Critical couplings of the finite-range well −ln(r)/r, from Birman–Schwinger traces

In the continuum in three dimensions, H = −∇² − g v(r) (ħ = 1, mass ½), with v(r) = −ln(r)/r for r < 1 and v = 0 beyond. Bound states with ℓ = 0 appear at couplings g₁ < g₂ < …. Bound the first two from the sums Tₙ = Σⱼ gⱼ⁻ⁿ, then repeat for ℓ = 1 and for ℓ = 2.

Bounds are rounded outwards (lower ones down, upper ones up). Percentages come from the printed numbers.

At zero energy the radial function is f, with f″ + 2f′/r = −g v f and f(0) = 1. It joins 1/r at r = 1 when the Jost function D(g) = f(1) + f′(1) vanishes. In f = Σ(−g)ⁿfₙ, with f₀ = 1, the step from v fₙ to fₙ₊₁ turns r^p into r^(p+2)/((p + 2)(p + 3)). Logarithms follow by differentiating in p. With D = Σ(−g)ⁿdₙ, so that dₙ₊₁ = ∫₀¹ r v fₙ dr:

v f₀ = −ln(r)/r
f₁ = 3r/4 − r ln(r)/2
d₁ = 1
v f₁ = −3 ln(r)/4 + ln²(r)/2
f₂ = 83r²/432 − 19r² ln(r)/72 + r² ln²(r)/12
d₂ = 3/16 + 1/8 = 5/16 = 0.3125
v f₂ = −83r ln(r)/432 + 19r ln²(r)/72 − r ln³(r)/12
f₃ = 1031r³/41472 − 181r³ ln(r)/3456 + 59r³ ln²(r)/1728 − r³ ln³(r)/144
d₃ = 83/3888 + 19/972 + 1/162 = 61/1296 ≈ 0.04706790
d₄ = 689/165888, d₅ = 622801/2592000000, d₆ ≈ 9.805905×10⁻⁶

Decimals are shown rounded, and later steps use unrounded values. D is the determinant Π(1 − g/gⱼ) of a positive kernel, so T₁ = d₁, T₂ = d₁T₁ − 2d₂, and so on by Newton's identities:

T₂ = 1 − 5/8 = 3/8 = 0.375
T₃ = 3/8 − 5/16 + 61/432 = 11/54 ≈ 0.2037037
T₄ = 11/54 − 15/128 + 61/1296 − 689/41472 = 539/4608 ≈ 0.1169705
T₅ ≈ 0.06801153, T₆ ≈ 0.03967007

Positivity means Tₙ^(−1/n) < g₁ < Tₙ₋₁/Tₙ. By Bonferroni's inequalities, the first zero of D cut off at order n is a lower bound for odd n and an upper one for even n. A validated node count gives 1.7124601 < g₁ < 1.7124602, and brackets give each printed bound's relative error, from the middle of that interval.

n | Tₙ^(−1/n) | Tₙ₋₁/Tₙ | zero at order n
1 | 1.00 (42%) | none | 1.00 (42%)
2 | 1.632 (4.7%) | 2.67 (56%) | none
3 | 1.699 (0.79%) | 1.85 (8.0%) | 1.620 (5.4%)
4 | 1.7099 (0.15%) | 1.742 (1.7%) | 1.726 (0.79%)
5 | 1.71192 (0.032%) | 1.7199 (0.43%) | 1.71159 (0.051%)
6 | 1.71233 (0.0076%) | 1.7145 (0.12%) | 1.712506 (0.0027%)

Four traces also define a 2×2 Ritz problem, (T₁ − gT₂)(T₃ − gT₄) = (T₂ − gT₃)², or g² − (11016/643)g + 188352/7073 = 0. Its roots G₁ ≈ 1.72882 and G₂ ≈ 15.403 give g₁ ≤ 1.729, 1.8 times closer than T₃/T₄, and g₂ ≤ 15.41. Taking G₂⁻⁴ ≈ 0.0000178 out of T₄ raises that trace's bound from 1.709940 to g₁ ≥ 1.710005, which removes 2.6% of its error. Taking G₁⁻² ≈ 0.33458 out of T₂ gives g₂ ≥ 4.97, which is 20% below the node count's g₂ ≈ 6.2474.

For ℓ = 1, the divisor is (p + 2)(p + 5) and D = f(1) + f′(1)/3:
v f₀ = −ln(r)/r
f₁ = 5r/16 − r ln(r)/4
d₁ = 1/3 ≈ 0.3333333
v f₁ = −5 ln(r)/16 + ln²(r)/4
f₂ = 331r²/8000 − 53r² ln(r)/800 + r² ln²(r)/40
d₂ = 5/192 + 1/48 = 3/64 = 0.046875
v f₂ = −331r ln(r)/8000 + 53r ln²(r)/800 − r ln³(r)/40
f₃ = 8189r³/2592000 − 3283r³ ln(r)/432000 + 83r³ ln²(r)/14400 − r³ ln³(r)/720
d₃ = 331/216000 + 53/32400 + 1/1620 = 2453/648000 ≈ 0.003785494
d₄ = 49981/248832000
T₂ = 1/9 − 3/32 = 5/288 ≈ 0.01736111
T₃ = 5/864 − 1/64 + 2453/216000 = 41/27000 ≈ 0.001518519
T₄ = 41/81000 − 5/6144 + 2453/1944000 − 49981/62208000 = 521/3456000 ≈ 0.0001507523
Then g² − (8916000/116203)g + 657.7111 = 0, so 9.02 ≤ g₁ ≤ 9.84 and, from T₃, 12.8 ≤ g₂ ≤ 66.9.

For ℓ = 2, the divisor is (p + 2)(p + 7) and D = f(1) + f′(1)/5:
v f₀ = −ln(r)/r
f₁ = 7r/36 − r ln(r)/6
d₁ = 1/5 = 0.2
v f₁ = −7 ln(r)/36 + ln²(r)/6
f₂ = 281r²/16464 − 103r² ln(r)/3528 + r² ln²(r)/84
d₂ = 7/720 + 1/120 = 13/720 ≈ 0.01805556
d₃ = 6589/6667920, d₄ ≈ 0.00003712749
T₂ = 1/25 − 13/360 = 7/1800 ≈ 0.003888889
T₃ = 7/9000 − 13/3600 + 6589/2222640 = 911/6945750 ≈ 0.0001311593
T₄ = 911/34728750 − 91/1296000 + 6589/33339600 − 2028037/13655900160 ≈ 5.138718×10⁻⁶
Then g² − 186.1400g + 3994.209 = 0, so 21.0 ≤ g₁ ≤ 24.8 and, from T₄, 25.2 ≤ g₂ ≤ 162.

In these two cases node counts give g₁ ≈ 9.2113 and 22.084, and g₂ ≈ 17.736 and 34.541, so g₂/g₁ goes from 3.65 to 1.93 and 1.56. Bargmann's 1/T₁ now falls short of g₁ by 67% and 77%, and T₂^(−1/2) by 18% and 27%. Since 15.41 < 21.0, the second ℓ = 0 level binds before the first ℓ = 2 level.